Closed-form bounds for a benzenoid C₃₃H₁₉ radical of eight rings in the Hubbard model

The molecule is C₃₃H₁₉, with the SMILES [CH]1c2ccccc2-c2cc3c4c5ccccc5ccc4c4ccccc4c3c3cccc1c23. Its 33 carbons, numbered in that order, have one π orbital each, and the 40 bonds are 1–2–…–33, 1–32, 2–7, 8–33, 10–27, 11–20, 12–17, 21–26 and 28–33. The Hamiltonian is H = −t Σ hᵢⱼ + U Σ nᵢ↑nᵢ↓, where hᵢⱼ = Σσ (c†ᵢσ cⱼσ + h.c.) hops along a bond. Here t = 1 and U = 2, so energies are in units of t.

We bracket E₀, the lowest energy of this finite lattice model with 33 π electrons, from the bond graph and its spectrum. Working figures are rounded, while bounds come from interval arithmetic.

Bounds are rounded outwards (lower ones down, upper ones up), and working figures to the nearest. Gaps and percentages come from the printed bounds.

The graph is bipartite, with the 17 atoms 1, 3, 5, 7, 9, 11, 13, 15, 17, 19, 21, 23, 25, 27, 29, 31 and 33 on one sublattice and 16 on the other, so by Lieb's theorem the ground state has spin 1/2. Its adjacency matrix A has one zero eigenvalue, and the others are ±x, where y = x² solves y¹⁶ − 40y¹⁵ + 719y¹⁴ − … + 7960 = 0. So x = 2.6436, 2.4327, 2.2004, 2.0370, 1.8321, 1.6782, 1.5296, 1.4142, 1.2879, 1.2313, 1 (three times), 0.8321, 0.6621 and 0.5326. Dropping the repulsion gives E₀ ≥ −2Σx ≥ −46.628.

At half filling the repulsion equals Σ(nᵢ − 1)². Shared equally among each atom's bonds, it leaves 40 dimers, whose lowest states are singlets at w/2 − √(w²/4 + 4), with w the mean of 2/degree over the two ends.

degrees | bonds | w | energy ≥
2 and 2 | 12 | 1 | −1.5616
2 and 3 | 14 | 5/6 | −1.6263
3 and 3 | 14 | 2/3 | −1.6943

These add up to −65.2276, worse than dropping the repulsion. Give each atom all of its repulsion and half of each hop. Its d neighbours act as one orbital with hopping √d/2, so that star's lowest energy is 0.5 − √(0.25 + d). With 19 of degree 2 and 14 of degree 3, E₀ ≥ −19×1.0000 − 14×1.3028 = −37.2392.

Langer and Mattis's bound splits H − 16.5 by spin, into two copies of Tσ + 0.5Σsᵢ(nᵢσ − ½), where Tσ is one spin's hopping and sᵢ = 2nᵢ,−σ − 1 = ±1 is conserved. With s the diagonal matrix of those signs, each is at least −½tr√(A² + 0.25 − 0.5(As + sA)). Changing sign on one sublattice reverses only the last term, so by concavity it can be dropped:
E₀ ≥ 16.5 − tr√(A² + 0.25) ≈ 16.5 − 2(2.6905 + 2.4836 + 2.2565 + 2.0975 + 1.8991 + 1.7511 + 1.6092 + 1.5000 + 1.3816 + 1.3289 + 3×1.1180 + 0.9708 + 0.8297 + 0.7305) − 0.5 = −33.7660, and the certified bound is E₀ ≥ −33.767.

For upper bounds, let the two spins fill the negative levels of −A with opposite staggered potentials ±Δ. At Δ = 0.2, with ω = √(x² + Δ²), each eigenvalue ±x contributes −x²/ω to the hopping energy and Δ/ω to the total staggered moment.

x | eigenvalues | ω | x²/ω | Δ/ω
2.6436 | 2 | 2.6512 | 2.6360 | 0.0754
2.4327 | 2 | 2.4409 | 2.4245 | 0.0819
2.2004 | 2 | 2.2095 | 2.1913 | 0.0905
2.0370 | 2 | 2.0468 | 2.0272 | 0.0977
1.8321 | 2 | 1.8430 | 1.8213 | 0.1085
1.6782 | 2 | 1.6901 | 1.6664 | 0.1183
1.5296 | 2 | 1.5426 | 1.5167 | 0.1297
1.4142 | 2 | 1.4283 | 1.4002 | 0.1400
1.2879 | 2 | 1.3033 | 1.2727 | 0.1535
1.2313 | 2 | 1.2474 | 1.2154 | 0.1603
1.0000 | 6 | 1.0198 | 0.9806 | 0.1961
0.8321 | 2 | 0.8558 | 0.8091 | 0.2337
0.6621 | 2 | 0.6916 | 0.6339 | 0.2892
0.5326 | 2 | 0.5689 | 0.4986 | 0.3516
0.0000 | 1 | 0.2000 | 0.0000 | 1.0000

The hopping energy is −46.1102, and the moment per atom is m = 0.18901. Each atom's double occupancy is (1 − mᵢ²)/4, and uneven moments only lower the total, so this spin-density wave's repulsion is at most 16.5(1 − m²) ≈ 15.9105, and E₀ ≤ −30.199. A self-consistent unrestricted determinant reaches −30.268, with |n↑ − n↓| = 0.43 (1), 0.30 (31), 0.29 (29), 0.27 (9), 0.20 (3), 0.18 (30), 0.17 (5), 0.16 (27), 0.15 (6, 7, 32), 0.14 (4), 0.13 (2, 8), 0.12 (28), 0.11 (33), 0.10 (10), 0.08 (25), 0.07 (11, 18, 22, 23), 0.06 (19, 20, 21, 24, 26), 0.05 (13, 16), 0.04 (12, 14, 15) and 0.03 (17) on the atoms in brackets.

A product of singlets puts the six-electron ground state on the hexagons {2, 3, 4, 5, 6, 7}, {8, 9, 10, 27, 28, 33}, {11, 12, 17, 18, 19, 20} and {21, 22, 23, 24, 25, 26} (at most −5.4094 each) and the two-electron one on 1–32, 13–14, 15–16 and 30–31 (1 − √5 = −1.2361 each), and leaves one electron on atom 29. The other 12 bonds average to zero, so E₀ ≤ −26.581.

With the unrestricted determinant, −33.767 ≤ E₀ ≤ −30.268, a gap of 12% of that state's binding energy from separate atoms. Redoing the closed-form constructions at other U gives:

U | E₀ ≥ | ≤ spin-density wave | ≤ product of singlets | gap to the best of these
0.5 | −42.837 | −42.506 | −36.163 | 0.78%
1 | −39.451 | −38.385 | −32.650 | 2.8%
4 | −25.672 | −18.314 | −17.988 | 40%
8 | −16.723 | −9.759 | −10.080 | 66%
16 | −9.451 | −4.968 | −5.226 | 81%